Whole electrons as constraints: triplet ClO⁺ as its bond stretches, (8e, 6o)

The bond length is set to r = 1.49, 3, 3.7 and 4.8 Å. At each point H is the Coulomb Hamiltonian of 8 electrons in the 6 active orbitals of a ³B₁ CASSCF/cc-pVDZ solution, with 8 inner orbitals (6 a₁, 1 b₁, 1 b₂) kept full. The orbitals are instead those of ³A₂ at 1.49 Å. This finite model is defined by its integrals in double precision, and its lower bounds say nothing about the continuum.

The active orbitals are rotated to diagonalize their Löwdin population on one side of the bond, A (O), assigned to A if that exceeds ½, and made natural within each side. At 4.8 Å, A has orbitals 1, 2 and 3 of these (C2v labels):
1 (a₁): O 2pσ
2 (b₁): O 2pπ
3 (b₂): O 2pπ
4 (b₁): Cl 3pπ
5 (a₁): Cl 3pσ
6 (b₂): Cl 3pπ

E(r) is H's lowest triplet eigenvalue, in millihartree (mEh) from −533.932 hartree, and the stretching energy is E(4.8 Å) − E(1.49 Å). Do the density-matrix lower bounds share out fractions of an electron, and what does it buy to forbid that?

Energy bounds are rounded outwards (lower ones down, upper ones up). The gaps and percentages that follow come from the printed numbers, and are rounded up where marked ≤.

⟨H⟩ is linear in the one- and two-electron density matrices (the moments), so its minimum under conditions that every state obeys is a lower bound, here certified in interval arithmetic. The minimizing moments are called the optimum. With annihilators a, occupations n = a†a and their total N, ⟨B†B⟩ ≥ 0 for any linear combination B of monomials aa (D), a†a† (Q) or a†a (G). For aaa (T1) or a†aa (T2), the three-electron terms cancel in ⟨B†B + BB†⟩ ≥ 0. With S_z = S = 1, the sum rules are ⟨X(N↑ − 5)⟩ = ⟨X(N↓ − 3)⟩ = ⟨XS₊⟩ = 0 for X = 1 or a†a.

A count K, meaning a sum of occupations with integer coefficients, has integer eigenvalues, so ⟨(K − j)(K − j − 1)⟩ ≥ 0 for every whole j. This cut is linear in the moments. It says that if ⟨K⟩ has the fractional part f, then K's variance is at least f(1 − f), where G only asks for 0.

Full CI gives a numerically exact trial state Ψ, and a stretching energy of 115.371 mEh. Each lower bound below is followed by its gap to the trial energy, as a share of that. N_A counts the active electrons on A, and is listed by its mean and variance (rounded and uncertified). A ! marks a variance that no state could have.
r | E ≤ | N_A in Ψ | E ≥ by DQG | its N_A | E ≥ by DQG+T1+T2 | its N_A
1.49 Å | −0.356 | 3.877, 0.517 | −3.33 (2.6%) | 3.879, 0.494 | −0.715 (0.31%) | 3.876, 0.512
3 Å | 107.314 | 3.036, 0.035 | 66.2 (36%) | 3.327, 0.007 ! | 82.3 (22%) | 3.362, 0.018 !
3.7 Å | 112.396 | 3.004, 0.004 | 60.6 (45%) | 3.336, 0.001 ! | 77.1 (31%) | 3.379, 0.006 !
4.8 Å | 115.015 | 3.000, 0.000 | 54.6 (52%) | 3.350, 0.000 ! | 70.7 (38%) | 3.396, 0.005 !
So at 4.8 Å, DQG and DQG+T1+T2 share the charge between the sides as no state or mixture of states could.

At 4.8 Å, Ψ has the leading weights |111221⟩ 1.00 (digits are occupations), and the mean occupations 1.00, 1.00, 1.00, 2.00, 2.00, 1.00. The DQG optimum has 1.13, 1.11, 1.11, 1.33, 2.00, 1.32. A search over coefficients 0 and ±1 now adds, one at a time, cuts that are violated by over 0.001 (n with no arrow counts both spins). Each line describes the optimum under the cuts above it, only the first few are shown, and a sum marked ≈ was taken before rounding.

From DQG, where E ≥ 54.6:
K = N_A = n₁ + n₂ + n₃ has the mean 1.128 + 1.112 + 1.110 ≈ 3.350 and, from its terms' variances and covariances, the variance 0.112 + 0.099 + 0.098 + 2(−0.056 − 0.055 − 0.043) ≈ 0.000, below 0.350×0.650 = 0.228 (in Ψ, 3.000 and 0.000). Imposing ⟨(K − 3)(K − 4)⟩ ≥ 0 gives E ≥ 115.014, with 99.998% of the gap closed.

From DQG+T1+T2, where E ≥ 70.7:
K = N_A = n₁ + n₂ + n₃ has the mean 3.396 and the variance 0.005, below 0.396×0.604 = 0.239 (in Ψ, 3.000 and 0.000). Imposing ⟨(K − 3)(K − 4)⟩ ≥ 0 gives E ≥ 115.014, with 99.998% of the gap closed.

At 3 Å, the orbitals are 1 [O 2pσ, a₁], 2 [O 2pπ, b₁], 3 [O 2pπ, b₂], 4 [Cl 3pπ, b₁], 5 [Cl 3pσ, a₁] and 6 [Cl 3pπ, b₂], with the first 3 on A. Ψ has the leading weights |111221⟩ 0.964, |211211⟩ 0.034, |121121⟩ 0.0010, |112220⟩ 0.00080, and the mean occupations 1.03, 1.00, 1.00, 2.00, 1.97, 1.00. The DQG optimum has 1.09, 1.12, 1.12, 1.35, 1.98, 1.34.

From DQG, where E ≥ 66.2:
K = N_A = n₁ + n₂ + n₃ has the mean 1.089 + 1.121 + 1.118 ≈ 3.327 and, from its terms' variances and covariances, the variance 0.081 + 0.107 + 0.104 + 2(−0.039 − 0.036 − 0.067) ≈ 0.007, below 0.327×0.673 = 0.220 (in Ψ, 3.036 and 0.035). Imposing ⟨(K − 3)(K − 4)⟩ ≥ 0 gives E ≥ 107.240, with 99.8% of the gap closed.

From DQG+T1+T2, where E ≥ 82.3:
K = N_A = n₁ + n₂ + n₃ has the mean 3.362 and the variance 0.018, below 0.362×0.638 = 0.231 (in Ψ, 3.036 and 0.035). Imposing ⟨(K − 3)(K − 4)⟩ ≥ 0 gives E ≥ 107.287, with 99.9% of the gap closed.

The lower bounds after a few rounds of such cuts, with the share of each gap that the cut for N_A alone closes, and that all of them close (– if the search found none violated by over 0.001, or there was no gap):
r | DQG and cuts | N_A alone | all cuts | DQG+T1+T2 and cuts | N_A alone | all cuts
1.49 Å | −3.33 (2.6%) | – | – | −0.715 (0.31%) | – | –
3 Å | 107.240 (0.064%) | 99.8% (E ≥ 107.240) | 99.8% | 107.287 (0.023%) | 99.9% (E ≥ 107.287) | 99.9%
3.7 Å | 112.392 (0.0035%) | 99.99% (E ≥ 112.392) | 99.99% | 112.394 (≤ 0.0018%) | 99.99% (E ≥ 112.394) | 99.99%
4.8 Å | 115.014 (≤ 0.00087%) | 99.998% (E ≥ 115.014) | 99.998% | 115.014 (≤ 0.00087%) | 99.998% (E ≥ 115.014) | 99.998%

At 4.8 Å, DQG with cuts (0.3 s, the whole search included) is tighter than DQG+T1+T2 without (1.2 s). In this orbital space the stretching energy is at least 54.6 − (−0.356) = 54.956 mEh by DQG, and at least 115.014 − (−0.356) = 115.37 by DQG+T1+T2 and cuts.